A gap by homotopy, when a simple bound is too crude: one C=S bond and one lone pair of the cation C=[C+]S with its C2–S–H6 angle at 75°

The cation C₂H₃S⁺ (SMILES C=[C+]S, with its heavy atoms numbered from the left), with its C2–S–H6 angle set to 75°. Bond lengths in Å: C2–S 1.60. We keep 6 electrons in 5 delocalized RHF/cc-pVDZ orbitals, named by their main parts, and freeze the other 24. Filled in the mean field: 1 = σ(C2–S) + sp(S), 2 = σ(C2–S) − sp(S), 3 = π(C2–S). Empty: 4 = π*(C2–S), 5 = σ*(C2–S).
H = Σ h_pq E_pq + ½ Σ (pq|rs) (E_pq E_rs − δ_qr E_ps), where E_pq = a†_p↑ a_q↑ + a†_p↓ a_q↓. It is defined by these rounded integrals, in millihartree, with h_pq = h_qp and (pq|rs) = (qp|rs) = (rs|pq). Any others are small, and are set to zero.
h11 = −3527, h22 = −2970, h33 = −2754, h44 = −2252, h55 = −2420, h12 = −58, h15 = 163, h25 = −91, h34 = 106
(11|11) = 616, (11|22) = 452, (11|33) = 456, (11|44) = 442, (11|55) = 542, (22|22) = 508, (22|33) = 410, (22|44) = 349, (22|55) = 445, (33|33) = 435, (33|44) = 373, (33|55) = 425, (44|44) = 515, (44|55) = 444, (55|55) = 528
(12|12) = 96, (13|13) = 69, (14|14) = 27, (15|15) = 97, (23|23) = 37, (24|24) = 32, (25|25) = 79, (34|34) = 85, (35|35) = 26, (45|45) = 33
(11|12) = 72, (11|15) = −20, (11|25) = 72, (11|34) = 10, (22|12) = −40, (22|15) = −15, (22|25) = −29, (22|34) = −52, (33|12) = 4, (33|15) = −36, (33|25) = 17, (33|34) = −35, (44|12) = 77, (44|15) = 62, (44|25) = 84, (44|34) = 85, (55|12) = 58, (55|15) = 12, (55|25) = 54, (55|34) = 15
(12|15) = 48, (12|25) = 62, (12|34) = 64, (13|14) = 2, (13|23) = −17, (13|24) = 38, (13|35) = −21, (13|45) = 32, (14|23) = 22, (14|24) = 6, (14|35) = 17, (14|45) = 19, (15|25) = 35, (15|34) = 59, (23|24) = −17, (23|35) = 11, (23|45) = 7, (24|45) = 22, (25|34) = 52

The aim is a proved window on the lowest singlet level of one symmetry, starting from an operator below H whose levels can be written down. The exact low levels and their states were computed first, by diagonalization. No proof relies on them, but they were used to pose the problem, and help to choose the symmetry, where to start, which bounds to try or keep and when to stop. A ket such as |22ud0⟩ is the normalized, spin-adapted configuration with those occupations n1, n2, …, where u and d are single electrons that raise and lower the running spin by ½ (Condon–Shortley phases, creators in orbital order). Numbers are shown rounded, so 0.00 need not be exactly zero, and bounds are rounded outwards. Any number whose inputs aren't all shown comes from unrounded values, and a list of the lowest or largest may stop within a tie.

Setting up
Every term of H conserves the parity of n3 + n4. E₁ ≤ E₂ ≤ … are the levels of H on the 28 singlet configurations of 6 electrons with n3 + n4 even.
Measure energies from ⟨22200|H|22200⟩ = 2h11 + 2h22 + 2h33 + (11|11) + (22|22) + (33|33) + 4(11|22) + 4(11|33) + 4(22|33) − 2(12|12) − 2(13|13) − 2(23|23) = −2·3527 − 2·2970 − 2·2754 + 616 + 508 + 435 + 4·452 + 4·456 + 4·410 − 2·96 − 2·69 − 2·37 = −12075. The mean field of |22200⟩, F_pq = h_pq + Σ_r n_r [(pq|rr) − ½(pr|rq)], has F11 = −1260, F22 = −871, F33 = −693, F44 = −68 and F55 = 202, with the rest at most 2 in size.
The lowest diagonal energies:
  |22200⟩ at 0
  ⟨22ud0|H|22ud0⟩ = F44 − F33 − (33|44) + 2(34|34) = −68 + 693 − 373 + 2·85 = 422 (π → π*)
  ⟨2u20d|H|2u20d⟩ = F55 − F22 − (22|55) + 2(25|25) = 202 + 871 − 445 + 2·79 = 786
  ⟨22020|H|22020⟩ = 2F44 − 2F33 + (33|33) + (44|44) − 4(33|44) + 2(34|34) = −2·68 + 2·693 + 435 + 515 − 4·373 + 2·85 = 878 (π² → π*²)
  |22002⟩ at 1105

A trial state for E₁
Let ψ be the normalized lowest state in a trial space of selected configurations, with the mean μ (an upper bound), the residual r = (H − μ)ψ and the variance σ² = |r|². Select |22200⟩. Then μ = 0.0 and σ² = 49700. Adding a configuration f, with residual r and Δ = H_ff − μ, should lower μ by the second-order gain √(Δ²/4 + r²) − Δ/2 ≈ r²/Δ. Each addition cancels its share of σ², but brings new residuals.
Candidates to add:
  |22020⟩: r = 85, Δ = 878, gain 8.2, share 15%
  |2uudd⟩: r = 90, Δ = 1223, gain 6.6, share 16%
  |2udud⟩: r = −52, Δ = 1141, gain 2.4, share 5%
  |20202⟩: r = 79, Δ = 1560, gain 4.0, share 13%
  |u2udd⟩: r = 72.7, Δ = 1455.5, gain 3.6, share 11%
  |u2dud⟩: r = −76, Δ = 1424.5, gain 4.0, share 12%
  |02202⟩: r = 97, Δ = 2094, gain 4.5, share 19%
Add all but |2udud⟩ and |u2udd⟩, the best five of these for μ. Then μ = −24.7 and σ² = 12600. If the first level is E and the second is at least β > μ, then ⟨(H − E)(H − β)⟩ ≥ 0 gives Temple's bound E ≥ μ − σ²/(β − μ), whose last term is the loss.

Dropping every square
For any occupations ν, put ρ_pp = n_p − ν_p and, for p < q, ρ_pq = E_pq + E_qp. With a and b running over these pairs, H = c + Σ u_a ρ_a + W, where W = ½ Σ (a|b) ρ_a ρ_b and u_pq = h_pq + Σ_r [ν_r (pq|rr) − ½(pr|rq)]. Any part of W with a positive definite matrix is a sum of squares and can be dropped, as in Onsager's argument.
Take ν from |22200⟩, so that u_pq = F_pq + ½ Σ_r (ν_r − 1)(pr|rq):
  u11 = −1260 + ½(616 + 96 + 69 − 27 − 97) = −931.5
  u22 = −871 + ½(96 + 508 + 37 − 32 − 79) = −606
  u33 = −693 + ½(69 + 37 + 435 − 85 − 26) = −478
  u44 = −68 + ½(27 + 32 + 85 − 515 − 33) = −270
  u55 = 202 + ½(97 + 79 + 26 − 33 − 528) = 22.5
  u25 = −1 + ½(48 − 29 + 11 − 22 − 54) = −24
  u34 = 2 + ½(2 − 17 − 35 − 85) = −65.5
  u12 = −14, u15 = −5
There W has the mean ½ Σ (pq|pq)⟨ρ_pq²⟩ = 27 + 97 + 32 + 79 + 85 + 26 = 346, so c = −346. The rounded matrix (a|b) is positive definite, by an exact check, once 0.5 is added to each (pq|pq) with p < q. As ρ_pq² ≤ 4, this shows that W ≥ −½·0.5·4·10 = −10. That leaves the one-electron operator 3675 + Σ u_pq E_pq. Rotating the orbitals within each symmetry to diagonalize u turns its diagonal into −932.1, −606.3, −496.9, −251.1 and 23.4. The lowest fillings in this sector:
  22200, one singlet: 3675 − 2·932.14 − 2·606.3 − 2·496.9 = −395.7
  22110, one singlet: −395.7 + 496.9 − 251.1 = −149.9
  22020, one singlet: −395.7 + 2·496.9 − 2·251.1 = 95.9
  21201, one singlet: −395.7 + 606.3 + 23.4 = 234.0
  20220, one singlet: −395.7 + 2·606.3 − 2·251.1 = 314.7
  21111, two singlets: −395.69 + 606.3 + 496.9 − 251.09 + 23.44 = 479.9
  12201, one singlet: −395.7 + 932.14 + 23.44 = 559.9
So E₁ ≥ −396, E₂ ≥ −150, E₅ ≥ 314 and E₆ ≥ 479. With β = −150, which isn't above μ, there's no bound yet.

Putting the squares back gradually
Call that one-electron operator B. As V = H − B ≥ 0, every level of H(s) = B + sV rises with s. So start from a level of B that is high enough, and raise s, so that the level below rises towards it. A lower bound on that level there holds for all larger s, which leaves one level fewer to follow (Goerisch's and Plum's homotopy).
The eigenvalues θ₁ ≤ θ₂ ≤ … of H in a trial space of selected configurations (Ritz values) bound the levels from above. Their unit vectors φ_k, with the largest coefficient positive, have residuals r_k = (H − θ_k)φ_k outside that space. Lehmann's bound is Temple's for m states at once. If level m + 1 is at least β > θ_m, then levels 1 to m are at least the eigenvalues, in order, of the matrix L_kl = θ_k δ_kl − r_k·r_l/√((β − θ_k)(β − θ_l)). For every s, select the 24 configurations with at most three electrons moved from |22200⟩. Each bound is L's top eigenvalue. At each stage, scan all the remaining s up to 1, in steps of 0.02, and take the one with the highest bound plus 15s, which favours long steps. The rows show that s, up to two others near it and the one nearest the estimate. The homotopy was run from each of B's levels 3 to 8, in each of two trial spaces. The run below was picked, among those of at most four stages that raise s at least twice, for a wide gap at a low cost. A run with more stages reached β = 276 (computed).
At s = 0, θ₅ = 315 belongs to 1.00|20220⟩ + 0.06|ud220⟩ + …, in which ⟨V⟩ = 1021. So it should reach β = 479 near s = 164/1021 = 0.16. From the scan:
  s = 0.08: θ₅ = 394.1, L55 = 394.1 − 59.4/84.9 = 393.4, level 5 ≥ 393
  s = 0.16: θ₅ = 469.2, L55 = 469.2 − 182/9.80 = 450.6, level 5 ≥ 450
  s = 0.2: θ₅ = 505.2, too far
Take s = 0.16, so E₅ ≥ 450.
At s = 0.16, θ₄ = 339 belongs to 0.97|2u20d⟩ + 0.21|2uudd⟩ + …, in which ⟨V⟩ = 599. So it should reach β = 450 near s = 0.16 + 111/599 = 0.345. From the scan:
  s = 0.22: θ₄ = 374.3, L44 = 374.32 − 27.3/75.7 = 373.96, level 4 ≥ 373
  s = 0.26: θ₄ = 396.7, L44 = 396.7 − 23.0/53.3 = 396.3, level 4 ≥ 396
  s = 0.34: θ₄ = 439.6, L44 = 439.6 − 34.6/10.4 = 436.3, level 4 ≥ 436
Take s = 0.34, so E₄ ≥ 436.
At s = 0.34, θ₃ = 327 belongs to 0.99|22020⟩ − 0.08|2uudd⟩ + …, in which ⟨V⟩ = 719. So it should reach β = 436 near s = 0.34 + 109/719 = 0.49. From the scan:
  s = 0.34: θ₃ = 326.6, L33 = 326.629 − 1272.3/109.37 = 314.996, level 3 ≥ 314
  s = 0.38: θ₃ = 355.5, L33 = 355.5 − 1450/80.5 = 337.5, level 3 ≥ 337
  s = 0.44: θ₃ = 398.9, L33 = 398.9 − 1661/37.1 = 354.1, level 3 ≥ 354
  s = 0.5: θ₃ = 442.3, too far
Take s = 0.44, so E₃ ≥ 354.
At s = 0.44, θ₂ = 96 belongs to 0.97|22ud0⟩ − 0.17|22200⟩ + …, in which ⟨V⟩ = 457. So it should reach β = 354 near s = 0.44 + 258/457 = 1.00. From the scan:
  s = 0.82: θ₂ = 251.9, L22 = 251.9 − 1640/102 = 235.8, level 2 ≥ 235
  s = 0.9: θ₂ = 281.6, L22 = 281.6 − 2250/72.4 = 250.5, level 2 ≥ 250
  s = 0.94: θ₂ = 296.2, L22 = 296.2 − 2590/57.8 = 251.4, level 2 ≥ 251
  s = 1: θ₂ = 317.7, L22 = 317.75 − 3130/36.25 = 231.4, the other entries lift the top eigenvalue to 232.0, level 2 ≥ 232
Take s = 0.94, so E₂ ≥ 251.

Closing the window on E₁
With β = 251, E₁ ≥ −24.7 − 12600/276 = −71. From here, aim for a window of at most 5 on E₁.

Improving the trial state for E₁
The largest |r| are 56 on |u2udd⟩, 51 on |ud202⟩ and 47 on |2udud⟩. Totals above each cut:
  above 30: three configurations, gain 5.5, share 64%
  above 20: eight configurations, gain 8.2, share 87%
  above 10: 14 configurations, gain 8.8, share 99%
  above 3: 18 configurations, gain 8.9, share 99.9%
This step's goal is to bring the window on E₁ below 4.6. Of the cuts on |r| that were tried (50, 30, 20 and 10), take the highest that meets the goal. Add all above 20, and then any whose new residuals are above it, which takes the trial space from six to 16 configurations. Then μ = −33.6 and σ² = 1260. So E₁ ≥ −33.56 − 1260/285 = −38.0.

Result
So E₁ lies in [−38, −33.5], a window of 4.5. Diagonalization gives E₁ = −34.20 and E₂ = 316 (computed).

A second case: one C=S bond and one lone pair of the cation C=[C+]S with its C2–S–H6 angle at 180°

The cation C₂H₃S⁺ (SMILES C=[C+]S, with its heavy atoms numbered from the left), with its C2–S–H6 angle set to 180°. Its heavy atoms lie in the xy plane. Bond lengths in Å: C2–S 1.61. We keep 6 electrons in 5 localized RHF/cc-pVDZ orbitals, and freeze the other 24. Filled in the mean field: 1 = σ(C2–S), 2 = p(S), 3 = πz(C2–S). Empty: 4 = πz*(C2–S), 5 = σ*(C2–S).
Now H has these integrals:
h11 = −3502, h22 = −2669, h33 = −2718, h44 = −2253, h55 = −2453, h12 = −12, h15 = 99, h25 = 4, h34 = 83
(11|11) = 661, (11|22) = 415, (11|33) = 449, (11|44) = 465, (11|55) = 611, (22|22) = 464, (22|33) = 393, (22|44) = 314, (22|55) = 411, (33|33) = 429, (33|44) = 375, (33|55) = 441, (44|44) = 509, (44|55) = 488, (55|55) = 616
(12|12) = 37, (13|13) = 56, (14|14) = 28, (15|15) = 134, (23|23) = 21, (24|24) = 7, (25|25) = 26, (34|34) = 89, (35|35) = 29, (45|45) = 42
(11|12) = 1, (11|15) = 42, (11|25) = −1, (11|34) = 36, (22|12) = 2, (22|15) = −63, (22|25) = −2, (22|34) = −58, (33|12) = 1, (33|15) = −28, (33|25) = −1, (33|34) = −33, (44|12) = 1, (44|15) = 90, (44|25) = −1, (44|34) = 86, (55|12) = 1, (55|15) = 62, (55|25) = −1, (55|34) = 40
(12|25) = −25, (13|14) = 16, (13|23) = 1, (13|35) = −16, (13|45) = 38, (14|35) = 19, (14|45) = 26, (15|34) = 82, (23|24) = −10, (23|35) = −1, (35|45) = 2

The aim is a proved window on the lowest singlet level of one symmetry, starting from an operator below H whose levels can be written down. Again the exact levels and states were used to pose the problem, and help to choose the symmetry, where to start, which bounds to try or keep and when to stop.

Setting up
Every term of H conserves the parity of n3 + n4. E₁ ≤ E₂ ≤ … are the levels of H on the 28 singlet configurations of 6 electrons with n3 + n4 even.
Measure energies from ⟨22200|H|22200⟩ = 2h11 + 2h22 + 2h33 + (11|11) + (22|22) + (33|33) + 4(11|22) + 4(11|33) + 4(22|33) − 2(12|12) − 2(13|13) − 2(23|23) = −2·3502 − 2·2669 − 2·2718 + 661 + 464 + 429 + 4·415 + 4·449 + 4·393 − 2·37 − 2·56 − 2·21 = −11424. The mean field of |22200⟩ has F11 = −1206, F22 = −647, F33 = −682, F44 = −69, F55 = 284 and F12 = −8, with the rest at most 1 in size.
The lowest diagonal energies:
  |22200⟩ at 0
  ⟨22ud0|H|22ud0⟩ = F44 − F33 − (33|44) + 2(34|34) = −69 + 682 − 375 + 2·89 = 416 (πz → πz*)
  ⟨2u20d|H|2u20d⟩ = F55 − F22 − (22|55) + 2(25|25) = 284 + 647 − 411 + 2·26 = 572 (p(S) → σ*)
  ⟨22020|H|22020⟩ = 2F44 − 2F33 + (33|33) + (44|44) − 4(33|44) + 2(34|34) = −2·69 + 2·682 + 429 + 509 − 4·375 + 2·89 = 842 (πz² → πz*²)
  |20220⟩ at 887

A trial state for E₁
Select |22200⟩. Then μ = 0.0 and σ² = 50300.
Candidates to add:
  |22020⟩: r = 89, Δ = 842, gain 9.3, share 16%
  |22002⟩: r = 29, Δ = 1271, gain 0.66, share 2%
  |20202⟩: r = 26, Δ = 1350, gain 0.50, share 1%
  |u2udd⟩ (σ πz → πz* σ*): r = 109.1, Δ = 1470, gain 8.1, share 24%
  |u2dud⟩: r = −101, Δ = 1386, gain 7.3, share 20%
  |02202⟩ (σ² → σ*²): r = 134, Δ = 2081, gain 8.6, share 36%
Add all but |22002⟩ and |20202⟩, the best four of these for μ. Then μ = −28.6 and σ² = 5400.

Dropping every square
Take ν from |22200⟩, so that u_pq = F_pq + ½ Σ_r (ν_r − 1)(pr|rq):
  u11 = −1206 + ½(661 + 37 + 56 − 28 − 134) = −910
  u22 = −647 + ½(37 + 464 + 21 − 7 − 26) = −402.5
  u33 = −682 + ½(56 + 21 + 429 − 89 − 29) = −488
  u44 = −69 + ½(28 + 7 + 89 − 509 − 42) = −282.5
  u55 = 284 + ½(134 + 26 + 29 − 42 − 616) = 49.5
  u15 = 0 + ½(42 − 25 − 16 − 26 − 62) = −43.5
  u34 = 0 + ½(16 − 10 − 33 − 86 − 2) = −57.5
  u12 = −6, u25 = −2
There W has the mean ½ Σ (pq|pq)⟨ρ_pq²⟩ = 28 + 134 + 7 + 26 + 89 + 29 = 313, so c = −313. The rounded matrix (a|b) is positive definite, by an exact check, once 0.5 is added to each (pq|pq) with p < q. As ρ_pq² ≤ 4, this shows that W ≥ −½·0.5·4·10 = −10. That leaves the one-electron operator 3278 + Σ u_pq E_pq. Rotating the orbitals within each symmetry to diagonalize u turns its diagonal into −912.0, −402.4, −503.0, −267.5 and 51.5. The lowest fillings in this sector:
  22200, one singlet: 3278 − 2·912.04 − 2·402.4 − 2·503.0 = −356.9
  22110, one singlet: −356.9 + 503.0 − 267.5 = −121.4
  20220, one singlet: −356.9 + 2·402.4 − 2·267.5 = −87.1
  21201, one singlet: −356.9 + 402.4 + 51.5 = 97.0
  22020, one singlet: −356.94 + 2·502.99 − 2·267.5 = 114.0
  21111, two singlets: −356.9 + 402.4 + 503.0 − 267.5 + 51.5 = 332.5
  11220, one singlet: −356.9 + 912.0 + 402.4 − 2·267.5 = 422.5
So E₁ ≥ −357, E₂ ≥ −122, E₅ ≥ 114 and E₆ ≥ 332. With β = −122, which isn't above μ, there's no bound yet.

Putting the squares back gradually
For every s, select the 24 configurations with at most three electrons moved from |22200⟩. The homotopy was run from each of B's levels 3 to 8, in each of two trial spaces. The run below was picked, among those of at most four stages that raise s at least twice, for a wide gap at a low cost. A run with more stages reached β = 156 (computed).
At s = 0, θ₅ = 114 belongs to 0.93|22020⟩ − 0.34|22ud0⟩ + …, in which ⟨V⟩ = 601. So it should reach β = 332 near s = 218/601 = 0.36. From the scan:
  s = 0.26: θ₅ = 283.4, L55 = 283.4 − 1070/48.6 = 261.4, level 5 ≥ 261
  s = 0.32: θ₅ = 325.3, L55 = 325.259 − 1472.8/6.741 = 106.8, the other entries lift the top eigenvalue to 266.6, level 5 ≥ 266
  s = 0.36: θ₅ = 353.5, too far
Take s = 0.32, so E₅ ≥ 266. There θ₄ = 266.9 leaves no room for another step, but the same matrix gives E₄ ≥ 208. There θ₃ = 221.2 leaves no room for another step, but the same matrix gives E₃ ≥ 106.
At s = 0.32, θ₂ = 58 belongs to 0.98|22ud0⟩ − 0.18|22200⟩ + …, in which ⟨V⟩ = 481. So it should reach β = 106 near s = 0.32 + 48/481 = 0.42. From the scan:
  s = 0.32: θ₂ = 58.0, L22 = 58.01 − 2.08/48.0 = 57.97, level 2 ≥ 57
  s = 0.4: θ₂ = 95.2, L22 = 95.23 − 42.7/10.8 = 91.3, level 2 ≥ 91
  s = 0.42: θ₂ = 104.2, L22 = 104.1675 − 65.2/1.8325 = 68.6, level 2 ≥ 68
Take s = 0.4, so E₂ ≥ 91.

Closing the window on E₁
With β = 91, E₁ ≥ −28.6 − 5400/120 = −74. From here, aim for a window of at most 5 on E₁.

Improving the trial state for E₁
The largest |r| are 40 on |u202d⟩, 30 on |02022⟩ and 28 on |22ud0⟩. Totals above each cut:
  above 30: one configuration, gain 0.79, share 30%
  above 20: six configurations, gain 4.1, share 96%
  above 3: eight configurations, gain 4.2, share 99.6%
This step's goal is to bring the window on E₁ below 4.6. Of the cuts on |r| that were tried (30 and 20), take the highest that meets the goal. Add all above 20, which takes the trial space from five to 11 configurations. Then μ = −32.63 and σ² = 99.5. So E₁ ≥ −32.625 − 99.5/123.6 = −33.44.

Result
So E₁ lies in [−33.44, −32.62], a window of 0.82. Diagonalization gives E₁ = −32.698 and E₂ = 324 (computed).